Entropy of a three-state model with anisotropic exclusions on the square lattice

Each site of the infinite square lattice is in one of the states a, b, c. Neighbours along x may not form the pairs bb, bc or cc, and neighbours along y may not form the pairs ab, bb or cc, in either order. All allowed configurations have weight 1. Bound κ = lim Z^(1/N), where Z sums these weights on a rectangle of N sites with free boundaries. The entropy per site is ln κ.

Bounds are rounded outwards (lower ones down, upper ones up). Gaps and percentages come from the printed numbers.

Let λₙ and μₙ be the growth factors of Z per row on an open strip and on a cylinder, with rows of n sites along x. Building Z column by column instead uses a matrix S that is symmetric, because the weights are mirror symmetric. Rayleigh's principle for S, with half of a strip as trial vector, gives κ^(n−m) ≥ λₙ/λₘ for odd m < n, and tr Sⁿ gives κⁿ ≤ μₙ for even n (Calkin–Wilf).

Each growth factor is the top eigenvalue of a transfer matrix T. Rows equivalent under spatial symmetry form one class. Entry (i, j) sums the weights of all rows of class j that can follow one of class i. Rows that are forbidden, or that nothing can follow, are left out.

Strip of 1, on a, b, c: T = [1 0 1; 0 0 1; 1 1 0] has the characteristic factor x³ − x² − 2x + 1, so λ₁ ≈ 1.8019.
Strip of 2, on aa, ab, ac: T = [1 0 2; 0 0 1; 1 1 1] has the characteristic factor x² − 3x + 1, so λ₂ = (3 + √5)/2 ≈ 2.6180. Closing it changes nothing, so μ₂ = λ₂.
Strip of 3, on aaa, aab, aac, aba, aca, bab, bac, cac: T = [1 0 2 0 1 0 0 1; 0 0 1 0 0 0 0 1; 1 1 1 0 1 0 1 0; 0 0 0 0 1 0 0 0; 1 0 2 1 0 0 0 1; 0 0 0 0 0 0 0 1; 0 0 1 0 0 0 1 0; 1 2 0 0 1 1 0 0] maps (30, 11, 24, 6, 25, 5, 8, 20) to (123, 44, 98, 25, 104, 20, 32, 82), so 44/11 ≤ λ₃ ≤ 25/6. Numerically, λ₃ ≈ 4.0952.
Cylinder of 3, on aaa, aab, aac: T = [1 0 3; 0 0 1; 1 1 2] has the characteristic factor x³ − 3x² − 2x + 1, so μ₃ ≈ 3.4909.
Strip of 4, on aaaa, aaab, aaac, aaba, aaca, abab, abac, acab, acac, baab, baac, caac: T = [1 0 2 0 2 0 0 0 2 0 0 1; 0 0 1 0 0 0 0 0 1 0 0 1; 1 1 1 0 2 0 0 1 1 0 1 0; 0 0 0 0 1 0 0 0 1 0 0 0; 1 0 2 1 1 0 1 0 1 0 0 1; 0 0 0 0 0 0 0 0 1 0 0 0; 0 0 0 0 1 0 0 1 0 0 0 0; 0 0 1 0 0 0 1 0 0 0 0 1; 1 1 1 1 1 1 0 0 1 0 1 0; 0 0 0 0 0 0 0 0 0 0 0 1; 0 0 1 0 0 0 0 0 1 0 1 0; 1 2 0 0 2 0 0 2 0 1 0 0] maps (28, 9, 22, 7, 23, 3, 5, 7, 19, 3, 8, 18) to (174, 59, 139, 42, 144, 19, 30, 45, 119, 18, 49, 109), so 42/7 ≤ λ₄ ≤ 59/9. Numerically, λ₄ ≈ 6.2537.
Cylinder of 4, on aaaa, aaab, aaac, abab, abac, acac: T = [1 0 4 0 0 2; 0 0 1 0 0 1; 1 1 3 0 1 1; 0 0 0 0 0 1; 0 0 1 0 1 0; 1 2 2 1 0 1] maps (57, 15, 46, 7, 10, 40) to (321, 86, 260, 40, 56, 226), so 56/10 ≤ μ₄ ≤ 86/15. Numerically, μ₄ ≈ 5.6513.
Cylinder of 6, on aaaaaa, aaaaab, aaaaac, aaabab, aaabac, aaacac, aabaab, aabaac, aacaac, ababab, ababac, abacac, acacac: T = [1 0 6 0 0 6 0 0 3 0 0 0 2; 0 0 1 0 0 2 0 0 1 0 0 0 1; 1 1 5 0 2 4 0 1 2 0 0 1 1; 0 0 0 0 0 1 0 0 0 0 0 0 1; 0 0 1 0 1 1 0 0 1 0 0 1 0; 1 2 4 1 2 3 0 2 1 0 1 0 1; 0 0 0 0 0 0 0 0 1 0 0 0 0; 0 0 1 0 0 2 0 1 0 0 0 0 1; 1 2 4 0 4 2 1 0 2 0 0 2 0; 0 0 0 0 0 0 0 0 0 0 0 0 1; 0 0 0 0 0 1 0 0 0 0 0 1 0; 0 0 1 0 2 0 0 0 1 0 1 0 0; 1 3 3 3 0 3 0 3 0 1 0 0 1] maps (284, 74, 232, 28, 54, 196, 14, 65, 184, 13, 18, 41, 171) to (3746, 979, 3055, 367, 707, 2587, 184, 860, 2432, 171, 237, 542, 2253), so 707/54 ≤ μ₆ ≤ 860/65. Numerically, μ₆ ≈ 13.185.

Each eigenvalue lies between a Rayleigh quotient and the largest ratio (Tv)ᵢ/vᵢ of a positive vector (Collatz–Wielandt), and what follows uses those enclosures unrounded, or the exact values. The table takes the best m, and gives the least gap so far in ln κ over the entropy, Δ ≈ 0.430 per site.
n | m | κ ≥ | κ ≤ | gap/Δ | time
2 | 1 | 1.4528 | 1.6181 | 25% | <0.01 s
3 | 1 | 1.5075 | – | 16% | <0.01 s
4 | 3 | 1.5270 | 1.5419 | 2.3% | <0.01 s
5 | 3 | 1.5333 | – | 1.3% | <0.01 s
6 | 5 | 1.5354 | 1.5371 | 0.26% | <0.01 s
7 | 5 | 1.53614 | – | 0.15% | <0.01 s
8 | 7 | 1.53638 | 1.53657 | 0.029% | 0.07 s
9 | 7 | 1.53645 | – | 0.018% | 0.07 s
10 | 9 | 1.536482 | 1.536506 | 0.0036% | 1 s
11 | 9 | 1.536490 | – | 0.0024% | 1 s
12 | 11 | 1.5364935 | 1.5364968 | 0.00050% | 11 s

Parity matters here: λ₃/λ₂ = 1.564 exceeds κ and μ₃^(1/3) = 1.517 is below κ. In ln κ, the row n = 4 lies 1.4% of Δ below the best lower bound and 0.82% above the best upper one, whereas the naive λ₄^(1/4) = 1.581 lies 6.6% above the upper. Strips and cylinders with rows along y give 1.53647 ≤ κ ≤ 1.53733 up to n = 8.

Altogether 0.4295028 ≤ ln κ ≤ 0.4295051. Averaging each interaction independently, like Pauling, gives κ ≈ 3 × (5/9)² = 0.92593, whose logarithm lies 118% of Δ below the lower bound.